Testing a bound from the variance for a well between two plateaus

(a) A particle on the line has H = −d²/dx² + V with V = 8 tanh⁴x − 2 tanh x (ħ²/2m = 1). E₀ is its lowest energy. Put t = tanh x ∈ (−1, 1), so that t′ = 1 − t² and V = 8t⁴ − 2t, which tends to 10 on the left and 6 on the right. The state ψ = (1 − 3t)φ with φ = e^(x/2) sech²x has mean energy η and variance σ². Let C = η − σ. Prove or refute the claim E₀ ≥ C.
(b) A particle on the line has H = −d²/dx² + V with V = 20 tanh⁴x − 2 tanh x (ħ²/2m = 1). Put t = tanh x ∈ (−1, 1), so that t′ = 1 − t² and V = 20t⁴ − 2t, which tends to 22 on the left and 18 on the right. The state ψ = (1 − 4t)φ with φ = e^(x/2) sech³x has mean energy η and variance σ². The rest is as in (a).

Bounds are rounded outwards (lower ones down, upper ones up), and in the proof C is rounded towards E₀. Gaps and percentages come from the rounded numbers as printed.

(a) For ψ = (1 − 3t)φ with φ = e^(x/2) sech²x, (H − 4)ψ = (−24t⁵ + 8t⁴ + 36t³ − 9t² − 45t/4 + 3/4)φ. Averaging over the normalized φ², (n + 4)⟨tⁿ⁺¹⟩ = n⟨tⁿ⁻¹⟩ + ⟨tⁿ⟩, so ⟨t⟩ = 1/4, ⟨t²⟩ = 1/4, ⟨t³⟩ = 1/8, ⟨t⁴⟩ = 1/8, ⟨t⁵⟩ = 5/64, ⟨t⁶⟩ = 5/64, ⟨t⁷⟩ = 7/128, ⟨t⁸⟩ = 7/128, ⟨t⁹⟩ = 21/512 and ⟨t¹⁰⟩ = 21/512. Then
  ‖ψ‖² = ⟨9t² − 6t + 1⟩ = 9/4 − 3/2 + 1 = 7/4
  (ψ, (H − 4)ψ) = ⟨72t⁶ − 48t⁵ − 100t⁴ + 63t³ + 99t²/4 − 27t/2 + 3/4⟩ = 45/8 − 15/4 − 25/2 + 63/8 + 99/16 − 27/8 + 3/4 = 13/16
  ‖(H − 4)ψ‖² = ⟨576t¹⁰ − 384t⁹ − 1664t⁸ + 1008t⁷ + 1692t⁶ − 864t⁵ − 717t⁴ + 513t³/2 + 1809t²/16 − 135t/8 + 9/16⟩ = 189/8 − 63/4 − 91 + 441/8 + 2115/16 − 135/2 − 717/8 + 513/16 + 1809/64 − 135/32 + 9/16 = 239/64
so η = 4 + (13/16)/(7/4) = 125/28 and σ² = (239/64)/(7/4) − (13/28)² = 94/49. So C = 125/28 − √(94/49) = 125/28 − √94/7 > 3.079. Some point of the spectrum lies within σ of η, but it need not be the lowest.

Take ψ = φ = e^(x/2) sech²x, so that ψ′/φ = 1/2 − 2t. Averaging over the normalized φ², (n + 4)⟨tⁿ⁺¹⟩ = n⟨tⁿ⁻¹⟩ + ⟨tⁿ⟩, so ⟨t⟩ = 1/4, ⟨t²⟩ = 1/4 and ⟨t⁴⟩ = 1/8. Then
  kinetic = ⟨4t² − 2t + 1/4⟩ = 1 − 1/2 + 1/4 = 3/4
  potential = ⟨8t⁴ − 2t⟩ = 1 − 1/2 = 1/2
and E₀ ≤ 3/4 + 1/2 = 5/4 = 1.25. That is less than C, so the claim is false.

A valid lower bound. For real W(x), integrating ‖ψ′ + Wψ‖² by parts gives H = A†A + U, with A = d/dx + W and U = V + W′ − W². As A†A ≥ 0, E₀ ≥ inf U, and a number lies under U if the difference can be written with no negative term. With W = kt³ + bt + a, U = −k²t⁶ + (−2bk − 3k + 8)t⁴ − 2akt³ + (−b² − b + 3k)t² − (2ab + 2)t + b − a², and inf U is largest near a = −0.532, b = 1.56 and k = 0.905. For W = 7t³/8 + 25t/16 − 1/2,
  W′ = −21t⁴/8 + 17t²/16 + 25/16 and W² = 49t⁶/64 + 175t⁴/64 − 7t³/8 + 625t²/256 − 25t/16 + 1/4
  U = −49t⁶/64 + 169t⁴/64 + 7t³/8 − 353t²/256 − 7t/16 + 21/16
  U − 2063/2048 = (t − 1/2)²[(t + 2/3)²[(t + 1)(49/48 − 49t/64) + 803/768] + (913t/3456 + 1393/4608)] + 17t²/1024 ≥ 0
so E₀ ≥ 2063/2048 > 1.007.

So 1.007 ≤ E₀ ≤ 1.250, a gap of 13% of the zero-point energy (1.82). Numerically (uncertified) E₀ ≈ 1.2235. On the same scale the lower bound misses it by 12%, and the upper by 1.5%. C ≈ 3.0792 lies above the numerical E₀ by 102% of that scale. The next level is near 4.39, against η ≈ 4.46.

(b) For ψ = (1 − 4t)φ with φ = e^(x/2) sech³x, (H − 7)ψ = (−80t⁵ + 20t⁴ + 80t³ − 20t² − 14t − 1/4)φ. Averaging over the normalized φ², (n + 6)⟨tⁿ⁺¹⟩ = n⟨tⁿ⁻¹⟩ + ⟨tⁿ⟩, so ⟨t⟩ = 1/6, ⟨t²⟩ = 1/6, ⟨t³⟩ = 1/16, ⟨t⁴⟩ = 1/16, ⟨t⁵⟩ = 1/32, ⟨t⁶⟩ = 1/32, ⟨t⁷⟩ = 7/384, ⟨t⁸⟩ = 7/384, ⟨t⁹⟩ = 3/256 and ⟨t¹⁰⟩ = 3/256. Then
  ‖ψ‖² = ⟨16t² − 8t + 1⟩ = 8/3 − 4/3 + 1 = 7/3
  (ψ, (H − 7)ψ) = ⟨320t⁶ − 160t⁵ − 300t⁴ + 160t³ + 36t² − 13t − 1/4⟩ = 10 − 5 − 75/4 + 10 + 6 − 13/6 − 1/4 = −1/6
  ‖(H − 7)ψ‖² = ⟨6400t¹⁰ − 3200t⁹ − 12400t⁸ + 6400t⁷ + 7840t⁶ − 3720t⁵ − 1850t⁴ + 520t³ + 206t² + 7t + 1/16⟩ = 75 − 75/2 − 5425/24 + 350/3 + 245 − 465/4 − 925/8 + 65/2 + 103/3 + 7/6 + 1/16 = 149/16
so η = 7 + (−1/6)/(7/3) = 97/14 and σ² = (149/16)/(7/3) − (1/14)² = 3125/784. So C = 97/14 − √(3125/784) = 97/14 − 25√5/28 > 4.932.

Take ψ = φ = e^(x/4) (sech x)^(11/4), so that ψ′/φ = 1/4 − 11t/4. Averaging over the normalized φ², (n + 11/2)⟨tⁿ⁺¹⟩ = n⟨tⁿ⁻¹⟩ + (1/2)⟨tⁿ⟩, so ⟨t⟩ = 1/11, ⟨t²⟩ = 23/143 and ⟨t⁴⟩ = 1/17. Then
  kinetic = ⟨121t²/16 − 11t/8 + 1/16⟩ = 253/208 − 1/8 + 1/16 = 15/13
  potential = ⟨20t⁴ − 2t⟩ = 20/17 − 2/11 = 186/187
and E₀ ≤ 15/13 + 186/187 = 5223/2431 < 2.149. That is less than C, so the claim is false.

A valid lower bound. With W = kt³ + bt + a, U = −k²t⁶ + (−2bk − 3k + 20)t⁴ − 2akt³ + (−b² − b + 3k)t² − (2ab + 2)t + b − a², and inf U is largest near a = −0.387, b = 2.25 and k = 1.84. For W = 9t³/5 + 11t/5 − 2/5,
  W′ = −27t⁴/5 + 16t²/5 + 11/5 and W² = 81t⁶/25 + 198t⁴/25 − 36t³/25 + 121t²/25 − 44t/25 + 4/25
  U = −81t⁶/25 + 167t⁴/25 + 36t³/25 − 41t²/25 − 6t/25 + 51/25
  U − 3847/2025 = (t − 1/3)²[(t + 1/2)²[(t + 1)(108/25 − 81t/25) + 5247/8300] + (784/2075)(t + 85/336)²] + 19t²/225 ≥ 0
so E₀ ≥ 3847/2025 > 1.899.

So 1.899 ≤ E₀ ≤ 2.149, a gap of 9.8% of the zero-point energy (2.54). Numerically (uncertified) E₀ ≈ 2.0990. On the same scale the lower bound misses it by 7.9%, and the upper by 2.0%. C ≈ 4.9321 lies above the numerical E₀ by 112% of that scale. The next level is near 7.23, against η ≈ 6.93.